A waveguide of width 5 with two bulges

x | 0 | 6 | 10 | 14 | 20 | 23 | 29
ceiling | 5 | 6 | 7 | 2 | −2 | −1 | −1
floor | 0 | −1 | −2 | −4 | −6 | −7 | −6

Two hard walls run straight between these heights, and level beyond them. Bound the eigenvalues λₙ of −∇² below the continuum.

Bounds are rounded outwards (lower ones down, upper ones up), and all levels with the potential V are rounded down. Gaps and percentages come from the printed numbers.

The continuum's edge is π²/25 = 0.3947842. A cross-section of width w costs at least V = π²/w², so the lowest level of −f″ + Vf is a lower bound. Trial states f(x) times the local transverse ground state instead see W = V + (π²(a² + ab + b²)/3 + (a − b)²/4)/w², where a and b are the floor's and ceiling's slopes. So every level of −f″ + Wf is an upper bound (Born–Huang).

x | w | a, b | Ww²
0 to 6 | 5 to 7 | −1/6, 1/6 | 109π²/108 + 1/36 = 9.989
6 to 10 | 7 to 9 | −1/4, 1/4 | 49π²/48 + 1/16 = 10.14
10 to 14 | 9 to 6 | −1/2, −5/4 | 29π²/16 + 9/64 = 18.03
14 to 20 | 6 to 4 | −1/3, −2/3 | 34π²/27 + 1/36 = 12.46
20 to 23 | 4 to 6 | −1/3, 1/3 | 28π²/27 + 1/9 = 10.35
23 to 29 | 6 to 5 | 1/6, 0 | 109π²/108 + 1/144 = 9.968

At the energy edge − κ², the solution that decays on the left starts with f′/f = κ. By Sturm, a level lies lower exactly if f has a node or ends with f′/f < −κ. In unit steps, integrate with each step's least V at κ = 0.45, and with its largest W at κ = 0.37. The integration carries unrounded values.

to x | w there | least V | f′/f | largest W | f′/f
1 | 16/3 | 0.347 | 0.418 | 0.400 | 0.373
2 | 17/3 | 0.307 | 0.377 | 0.351 | 0.341
3 | 6 | 0.274 | 0.334 | 0.311 | 0.294
4 | 19/3 | 0.246 | 0.291 | 0.277 | 0.243
5 | 20/3 | 0.222 | 0.249 | 0.249 | 0.188
6 | 7 | 0.201 | 0.207 | 0.225 | 0.130
7 | 15/2 | 0.175 | 0.157 | 0.207 | 0.069
8 | 8 | 0.154 | 0.102 | 0.180 | −0.010
9 | 17/2 | 0.137 | 0.041 | 0.158 | −0.114
10 | 9 | 0.122 | −0.030 | 0.140 | −0.269
11 | 33/4 | 0.122 | −0.105 | 0.265 | −0.357
12 | 15/2 | 0.145 | −0.171 | 0.321 | −0.455
13 | 27/4 | 0.175 | −0.227 | 0.396 | −0.573
14 | 6 | 0.217 | −0.262 | 0.501 | −0.742
15 | 17/3 | 0.274 | −0.245 | 0.388 | −2.143
16 | 16/3 | 0.307 | −0.176 | 0.438 | node
17 | 5 | 0.347 | −0.034 | 0.498 | –
18 | 14/3 | 0.395 | 0.161 | 0.572 | –
19 | 13/3 | 0.453 | 0.349 | 0.663 | –
20 | 4 | 0.526 | 0.494 | 0.779 | –
21 | 14/3 | 0.453 | 0.505 | 0.647 | –
22 | 16/3 | 0.347 | 0.440 | 0.475 | –
23 | 6 | 0.274 | 0.364 | 0.364 | –
24 | 35/6 | 0.274 | 0.328 | 0.293 | –
25 | 17/3 | 0.290 | 0.321 | 0.310 | –
26 | 11/2 | 0.307 | 0.330 | 0.330 | –
27 | 16/3 | 0.326 | 0.348 | 0.350 | –
28 | 31/6 | 0.347 | 0.372 | 0.373 | –
29 | 5 | 0.370 | 0.399 | 0.399 | –

The first ends above −0.45 with no node, so no level is below 0.1922. The second has a node, so λ₁ ≤ 0.2579. These and finer steps give these levels, where with V only the first is a bound:

step | levels with V | with W
1 | 0.1948, 0.3163, 0.3581 | 0.2568, 0.38940, 0.39170
1/4 | 0.2032, 0.3277, 0.3687 | 0.2456, 0.3806, 0.3824
1/32 | 0.2059, 0.3312, 0.3718 | 0.2425, 0.3775, 0.3796

Cutting off a lead 1.5 widths down with a Robin wall of coefficient κ leaves a tail that costs at least its threshold minus κ². So λₙ is at least the smaller of that and the cut region's n-th level, which finite elements bound by Lehmann–Goerisch. The same functions, with tails that decay at the rate κ, give upper bounds. Binding is the edge minus the upper bound.

n | κ | lower | upper | binding/edge | gap/binding
1 | 0.3986 | 0.235829 | 0.235830 | 40.3% | 0.00063%
2 | 0.1649 | 0.367566 | 0.367568 | 6.89% | 0.0073%
3 | 0.1326 | 0.377192 | 0.377194 | 4.46% | 0.011%

Neumann cuts at x = 0 and 29 leave level 4 at or above 0.4590, so exactly three levels lie below the edge. Of the binding energies of the first three, in steps of 1/32, V gives 119%, 234% and 131%, and W gives 96%, 64% and 86%.